Ground-state energy of a 3:1 mixture of vortices with Z = 3 and 4 in 2 dimensions

Classical vortices of the species P and Q, with charges Z = 3 and 4, fill a plane in the proportions 3:1. The pair energy is −Z_i Z_j ln r. A rigid background of charge density −1 neutralizes them, so a formula unit takes the area 13. Bound E₀, the infimum of the energy per formula unit P₃Q over all periodic arrangements, with any cell.

Bounds are rounded outwards (lower ones down, upper ones up). Gaps and other differences come from the printed bounds.

Spread each charge over a disc of radius a. That can only lower the repulsions, and the smeared system's field energy is nonnegative. Undoing the self-energy and the change in the background's attraction leaves (Z²/2)(ln a − 1/4) − πZa²/4 per particle (Onsager, Lieb and Narnhofer). With one radius for all, the best area is ΣZ²/ΣZ = 43/13, so a = 1.026 and E₀ ≥ −15.572 (bounds use the unrounded a). It's better to let each cover just the background that it neutralizes, which gives Z²(½ ln a − 3/8):
species | a | bound per particle | number
P | 0.97721 | −3.4787646 | 3
Q | 1.1284 | −5.0337421 | 1
The sum is E₀ ≥ −15.4701.

Neutral crystals can coexist as thick slabs, and their energies add. The table gives Ewald energies per particle. It has the pure crystals and the best compounds tried (overall or for this composition), whose free parameters are tuned within a range.
formula | structure type | if unmixed | change | value, at most
P | triangular | – | – | −3.4731507
Q | triangular | – | – | −5.0237619
PQ₂ | centred honeycomb | −4.5068915 | 0.010 | −4.4968678
PQ₂ | double rows (b/a = 4.93) | −4.5068915 | 0.013 | −4.4937318
P₂Q | centred honeycomb | −3.9900211 | 0.0065 | −3.9835247
PQ₃ | centred kagome | −4.6361091 | 0.019 | −4.6175631
P₃Q | centred kagome | −3.8608035 | 0.014 | −3.8467274
The lowest combination with the right composition is 3 P + Q, with E ≤ −15.443214. This state is 0.026886 above the better smearing bound. Overlaps account (from unrounded values) for 7.9% (P–P) and 4.7% (Q–Q), and field energy for the rest.

More generally, replace each pair energy by a smooth h_ij(r) that is no larger. If the matrix of Fourier transforms ĥ_ij(k) is positive semidefinite, the sum of h over all pairs and self-pairs is a sum of squares over k, so keeping k = 0 alone gives E₀ ≥ [Σ n_i n_j ∫(h_ij − v_ij)/13 − Σ n_i h_ii(0)]/2, where n = 3, 1 and v_ij is the true pair energy. A semidefinite program takes h_ij as a Gaussian-smoothed pair energy plus a polynomial in r² times a Gaussian, and interval arithmetic verifies it. Its dual is the relaxed optimum, a set of neighbour shells (uncertified, and counted only above 0.02 neighbours) that no crystal need have. The uniform discs aren't among these functions, which is why a low degree can do worse. The table has the nearest shell of each kind of pair. Gaps are relative to ΣZ² = 43, the coupling of a formula unit.
method | P around P | Q around P | Q around Q | lower bound | gap | seconds (per Gaussian width)
one radius | – | – | – | −15.572 | 0.30% | –
own radii | – | – | – | −15.4701 | 0.063% | –
degree 3 | 5.01 at 1.88 | 1.29 at 2.03 | 2.66 at 2.18 | −15.4842 | 0.095% | 0.1
degree 7 | 4.64 at 1.86 | 1.28 at 2.01 | 2.54 at 2.16 | −15.44731 | 0.0095% | 0.2
degree 15 | 4 at 1.86 | 1.84 at 2.01 | 0.94 at 2.16 | −15.444129 | 0.0021% | 0.5
degree 25 | 3.93 at 1.86 | 1.92 at 2.01 | 0.74 at 2.16 | −15.444010 | 0.0019% | 1.0
So −15.444010 ≤ E₀ ≤ −15.443214. For comparison, P has 6 P around P at 1.86; Q has 6 Q around Q at 2.15.

Do the species mix? For one species with Z = 1 at density 1, the same method proves an energy ε of at least −0.66055872 per particle. By scaling, a fully separated state, whatever its crystals, has E ≥ Σ n Z²(ε + ¼ ln Z) ≥ −15.443215, and the pure crystals above give E ≤ −15.443214. No trial state here is below −15.443215, so the bounds only show that mixing saves at most 0.000796 per formula unit.